Order of two Bloch levels at T in an orthorhombic lattice with space group Pnna

A particle in the infinite continuum has H = −∇² + V, with

V = −1.5 C₁ + 0.8 C₂ + 0.8 C₃
C₁ = cos y cos z
C₂ = sin 2x sin y
C₃ = sin x cos 2y sin z

The coordinates are the phases bᵢ·r of the cell's reciprocal basis, so ∇² = ∂x² + 0.75∂y² + 1.25∂z², with energies in units of ħ²b₁²/2m. Reciprocal vectors G = (h, j, l) have integer entries, and |G|² = h² + 0.75j² + 1.25l².

At Bloch vector k = (0, 1/2, 1/2), sector A is odd under (x, y, z) → (−x, −y, −z) and (−x, y + π, z + π). Sector B is odd under (−x, y + π, z + π) and (x, −y + π, −z + π). Bound their lowest levels, E_A and E_B, and Δ = E_B − E_A.

Bounds are rounded outwards (lower ones down, upper ones up), and each term in a sum's upper bound is rounded up. Percentages, and bounds on Δ for this V, come from the printed numbers.

Term by term V ≥ −(1.5×1 + 0.8×1 + 0.8×1) = −3.1, and subdividing the cell proves V ≥ v = −1.76.

Sector A has symmetrized waves of kinetic energy 0.5, 1.5, 1.5, …, of which ten are needed.

function | kinetic energy t | mean square
f₁ = sin(y/2 + z/2) | 0.5 | 1/2
f₂ = sin(3y/2 − z/2) | 2 | 1/2
f₃ = sin x cos(3y/2 + z/2) | 3 | 1/4
f₄ = sin(y/2 − 3z/2) | 3 | 1/2
f₅ = sin 2x cos(y/2 − z/2) | 4.5 | 1/4
f₆ = sin(3y/2 + 3z/2) | 4.5 | 1/2
f₇ = sin x cos(3y/2 − 3z/2) | 5.5 | 1/4
f₈ = sin 2x cos(3y/2 + z/2) | 6 | 1/4
f₉ = sin x cos(5y/2 − z/2) | 6 | 1/4
f₁₀ = sin x cos(5y/2 + 3z/2) | 8.5 | 1/4

C₁f₁ = −(1/4) f₁ + (1/4) f₂ − (1/4) f₄ + (1/4) f₆
C₂f₁ = (1/2) f₅ − (1/2) f₈
C₃f₁ = (1/4) f₃ − (1/4) f₇ + (1/4) f₉ − (1/4) f₁₀
Vf₁ = 0.375 f₁ − 0.375 f₂ + 0.2 f₃ + 0.375 f₄ + 0.4 f₅ − 0.375 f₆ − 0.2 f₇ − 0.4 f₈ + 0.2 f₉ − 0.2 f₁₀

So f₁ has energy θ = 0.5 + 0.375 = 0.875, and squared couplings (after normalization) w₂ = 0.375² = 0.140625, w₃ = 0.2²/2 = 0.02, w₄ = 0.375² = 0.140625, w₅ = 0.4²/2 = 0.08, w₆ = 0.375² = 0.140625, w₇ = 0.2²/2 = 0.02, w₈ = 0.4²/2 = 0.08, w₉ = 0.2²/2 = 0.02 and w₁₀ = 0.2²/2 = 0.02. W = V − v is nonnegative with mean 2.135 in f₁, so Cauchy–Schwarz gives W ≥ |Wf₁⟩⟨Wf₁|/⟨f₁, Wf₁⟩ (Aronszajn). This rank-one term lifts the lowest level of −∇² + v from −1.26 to at least E, for any E between that and the next level, −0.26, at which Σ w/(t + v − E) ≤ 2.135²/(E + 1.26) − 2.135. At E = −0.27 the left side is 0.140625/0.51 + 0.160625/1.51 + 0.220625/3.01 + 0.02/4.01 + 0.1/4.51 + 0.02/7.01 ≤ 0.276 + 0.107 + 0.074 + 0.005 + 0.023 + 0.003 = 0.488 and the right is at least 2.469, so E_A ≥ −0.27. V averages 0 in f₂, so f₁ + u f₂ has energy (0.875 − 0.75 u + 2 u²)/(1 + u²), and u = 0.3 gives E_A ≤ 0.77.

Sector B starts at t = 0.5, 1.5, 1.5, …, of which ten are needed.

function | t | mean square
g₁ = cos(y/2 + z/2) | 0.5 | 1/2
g₂ = cos(3y/2 − z/2) | 2 | 1/2
g₃ = sin x sin(3y/2 + z/2) | 3 | 1/4
g₄ = cos(y/2 − 3z/2) | 3 | 1/2
g₅ = sin 2x sin(y/2 − z/2) | 4.5 | 1/4
g₆ = cos(3y/2 + 3z/2) | 4.5 | 1/2
g₇ = sin x sin(3y/2 − 3z/2) | 5.5 | 1/4
g₈ = sin 2x sin(3y/2 + z/2) | 6 | 1/4
g₉ = sin x sin(5y/2 − z/2) | 6 | 1/4
g₁₀ = sin x sin(5y/2 + 3z/2) | 8.5 | 1/4

C₁g₁ = (1/4) g₁ + (1/4) g₂ + (1/4) g₄ + (1/4) g₆
C₂g₁ = (1/2) g₅ + (1/2) g₈
C₃g₁ = (1/4) g₃ − (1/4) g₇ − (1/4) g₉ + (1/4) g₁₀
Vg₁ = −0.375 g₁ − 0.375 g₂ + 0.2 g₃ − 0.375 g₄ + 0.4 g₅ − 0.375 g₆ − 0.2 g₇ + 0.4 g₈ − 0.2 g₉ + 0.2 g₁₀

Here θ = 0.5 − 0.375 = 0.125, and w₂ = 0.375² = 0.140625, w₃ = 0.2²/2 = 0.02, w₄ = 0.375² = 0.140625, w₅ = 0.4²/2 = 0.08, w₆ = 0.375² = 0.140625, w₇ = 0.2²/2 = 0.02, w₈ = 0.4²/2 = 0.08, w₉ = 0.2²/2 = 0.02 and w₁₀ = 0.2²/2 = 0.02. Now W has mean 1.385, and E = −0.27 lies between −1.26 and −0.26. The sum is 0.140625/0.51 + 0.160625/1.51 + 0.220625/3.01 + 0.02/4.01 + 0.1/4.51 + 0.02/7.01 ≤ 0.276 + 0.107 + 0.074 + 0.005 + 0.023 + 0.003 = 0.488, against 1.385²/0.99 − 1.385 ≥ 0.552, so E_B ≥ −0.27. V averages 0 in g₂, so g₁ + u g₂ has energy (0.125 − 0.75 u + 2 u²)/(1 + u²), and u = 0.19 gives E_B ≤ 0.06.

So far −1.04 ≤ Δ ≤ 0.33, which leaves the order open. Now let P project on a sector's n functions of least kinetic energy, listed above or not. Ritz's upper bound ignores the rest. Schur's lower bound keeps the couplings to them, but lowers V to −1.76 among them. Aronszajn's lowers W = V + 1.76 ≥ 0 to WP(PWP)⁻¹PW, and also bounds the second level, which Temple's inequality needs.

sector | n | Ritz (upper) | Schur | Aronszajn | Temple | (upper − best lower)/splitting | time
A | 1 | 0.88 | −0.27 | −0.27 | no bound | 163% | 4 ms
A | 3 | 0.88 | 0.00 | 0.09 | no bound | 112% | 4 ms
A | 7 | 0.73 | 0.56 | 0.57 | −4.38 | 23% | 4 ms
A | 19 | 0.6305 | 0.6220 | 0.6224 | 0.3940 | 1.1% | 5 ms
A | 43 | 0.62464 | 0.62387 | 0.62389 | 0.58691 | 0.11% | 11 ms
A | 98 | 0.6239818 | 0.6239717 | 0.6239718 | 0.6231352 | 0.0014% | 32 ms
B | 1 | 0.13 | −0.33 | −0.27 | no bound | 57% | 4 ms
B | 3 | 0.13 | −0.33 | −0.25 | −1.87 | 54% | 4 ms
B | 7 | −0.016 | −0.114 | −0.106 | −0.415 | 13% | 4 ms
B | 19 | −0.0768 | −0.0845 | −0.0841 | −0.1324 | 1.0% | 6 ms
B | 43 | −0.08261 | −0.08300 | −0.08299 | −0.08749 | 0.054% | 10 ms
B | 98 | −0.082943 | −0.082955 | −0.082955 | −0.083178 | 0.0017% | 31 ms

Hence −0.7069368 ≤ Δ ≤ −0.7069148, and B is lower. Among all the levels at this k (uncertified), E_A is shared by bands 3 and 4 and E_B is shared by bands 1 and 2.

First-order perturbation theory gives Δ = −0.75. Second order gives 0.875 − 0.140625/1.5 − 0.160625/2.5 − 0.220625/4 − 0.02/5 − 0.1/5.5 − 0.02/8 ≈ 0.6372 for A, which is provably too high, by about 1.9% of |Δ|. For B it gives 0.125 − 0.140625/1.5 − 0.160625/2.5 − 0.220625/4 − 0.02/5 − 0.1/5.5 − 0.02/8 ≈ −0.1128, which is provably too low, by about 4.2% of |Δ|.

By Hellmann–Feynman, ⟨C⟩ is a level's slope in that term's amplitude. The means in the converged states are uncertified, and the last column is proved.

term | mean in f₁ | in state A | in g₁ | in state B | Δ without the term
C₁ | −1/4 | −0.004 | 1/4 | 0.46 | [−0.000001, 0.000001]
C₂ | 0 | −0.11 | 0 | −0.06 | [−0.729, −0.728]
C₃ | 0 | −0.06 | 0 | −0.03 | [−0.716, −0.715]